Bounds from concavity in the Hubbard model on the sawtooth chain at n = 1

Spin-½ electrons move on an infinite one-dimensional lattice with sites A and B in each cell. Each cell's bonds, with the far end's cell offset in brackets, are of two types:
  α (base): A–A(1), with t = 1
  β (teeth): A–B, B–A(1), with t = 1.5
Coordination numbers are 4 for A, and 2 for B.

  H = −Σ_bonds t T_ij + Σ_sites U d_i,

with T_ij = Σ_σ (c†_iσ c_jσ + h.c.), n_i = n_i↑ + n_i↓ and d_i = n_i↑ n_i↓. Here U = 12. There is n = 1 electron per site, and e is the ground-state energy per site. What do energy bounds at other values of U prove about w = ⟨∂H/∂U⟩ per site, in any ground state at U = 12?

Bounds on e and w are rounded outwards (lower ones down, upper ones up). Gaps come from the printed numbers.

Here w = 0.5⟨d_i on A⟩ + 0.5⟨d_i on B⟩, averaged over equivalent terms. The ground state at U = 12 is a trial state at any other U, so e(U) ≤ e(12) + (U − 12)w. A lower bound at a larger U therefore limits w from below, and one at a smaller U from above.

Lower bounds come from Anderson's argument. In a symmetry-averaged state equivalent terms have equal means, so one cell of H − μ Σ n_i has the same mean as any cluster operator h with the same total coefficient for each type of term. That mean is at least the lowest level of h over all particle numbers. The coefficients are optimized on the sites A0 B0 A1 B1, and then on A0 B0 A1 B1 A2 B2 A3, there with T_ij and S_i·S_j allowed on further pairs (S_i the spin at i), in 1 s a point. Sites are named by position, so B1 is site B of cell 1. Upper bounds are from matrix-product states of bond dimension up to 56. The gap between the two is given relative to the energy that the upper bound gains over uncorrelated sites, filled at random so as to minimize just the on-site terms. These have energy 0.

At U = 12, with sites numbered from 1 as listed, the coefficients on four sites, at μ = 7.09, round to
  h = −T_13 − 1.03 T_12 − 1.49 T_23 − 0.48 T_34 + 2.1 d_1 + 9.9 d_3 + 12.05 d_2 − 0.05 d_4 − 1.67 n_1 − 5.42 n_3 − 7.15 n_2 + 0.06 n_4.
With 0, 1, 2, … electrons the lowest levels are about 0.00, −8.31, −14.10, −15.352, −15.349, −15.350, −14.73, −10.57, −4.36. The proved minimum gives e ≥ [−15.3517 + 7.09 × 2]/2 ≥ −0.5859. A separate certificate, not shown, has less rounded coefficients, and its own minimum over all particle numbers gives −0.5827.

At U = 24, the coefficients on four sites, at μ = 12.66, round to
  h = −T_13 − 0.97 T_12 − 1.48 T_23 − 0.55 T_34 + 2.69 d_1 + 21.31 d_3 + 24.03 d_2 − 0.03 d_4 − 1.68 n_1 − 10.98 n_3 − 12.68 n_2 + 0.02 n_4.
The levels are about 0.00, −13.69, −24.34, −25.909, −25.910, −25.910, −24.86, −15.06, −2.64. The proved minimum gives e ≥ [−25.9102 + 12.66 × 2]/2 = −0.2951. A separate certificate with less rounded coefficients gives −0.2947.

The table's other lower bounds, including all those on 7 sites, come from separate certificates that are not shown. Unless stated otherwise, what follows uses the better lower bound in each row.
U | lower bound, 4 sites | lower bound, 7 sites | upper bound | gap
0 | −2.1214 | −2.1044 | – | –
3 | −1.4814 | −1.4361 | – | –
6 | −1.0356 | −0.9630 | −0.9310 | 3.4%
9 | −0.7555 | −0.6817 | – | –
12 | −0.5827 | −0.5220 | −0.5091 | 2.5%
18 | −0.3931 | −0.3541 | – | –
24 | −0.2947 | −0.2675 | −0.2632 | 1.6%
36 | −0.1958 | −0.1793 | – | –
48 | −0.1463 | −0.1349 | – | –

The chords from U = 12 are:
  to 0: w ≤ (−0.5091 + 2.1044)/12 ≤ 0.133
  to 3: w ≤ (−0.5091 + 1.4361)/9 ≤ 0.103
  to 6: w ≤ (−0.5091 + 0.9630)/6 ≤ 0.076
  to 9: w ≤ (−0.5091 + 0.6817)/3 ≤ 0.058
  to 18: w ≥ (−0.3541 + 0.5091)/6 ≥ 0.025
  to 24: w ≥ (−0.2675 + 0.5091)/12 ≥ 0.020
  to 36: w ≥ (−0.1793 + 0.5091)/24 ≥ 0.013
  to 48: w ≥ (−0.1349 + 0.5091)/36 ≥ 0.010
So 0.025 ≤ w ≤ 0.058, from U = 18 and 9. The trial state has 0.039 (uncertified). With four sites the range is 0.019 to 0.083.

At U = 6 the best chords go to 9 and 3: w ≥ (−0.6817 + 0.9310)/3 ≥ 0.083 and w ≤ (−0.9310 + 1.4361)/3 ≤ 0.169, against 0.132 in the trial state.
At U = 24 the best chords go to 36 and 18: w ≥ (−0.1793 + 0.2632)/12 ≥ 0.006 and w ≤ (−0.2632 + 0.3541)/6 ≤ 0.016, against 0.011 in the trial state.
Thus w falls by at least 0.067 from U = 6 to 24. Concavity also fills in the table: e(15) is at least the average of −0.5220 and −0.3541, so at least −0.4381, and at most −0.5091 + 3 × (0.058) ≤ −0.3351.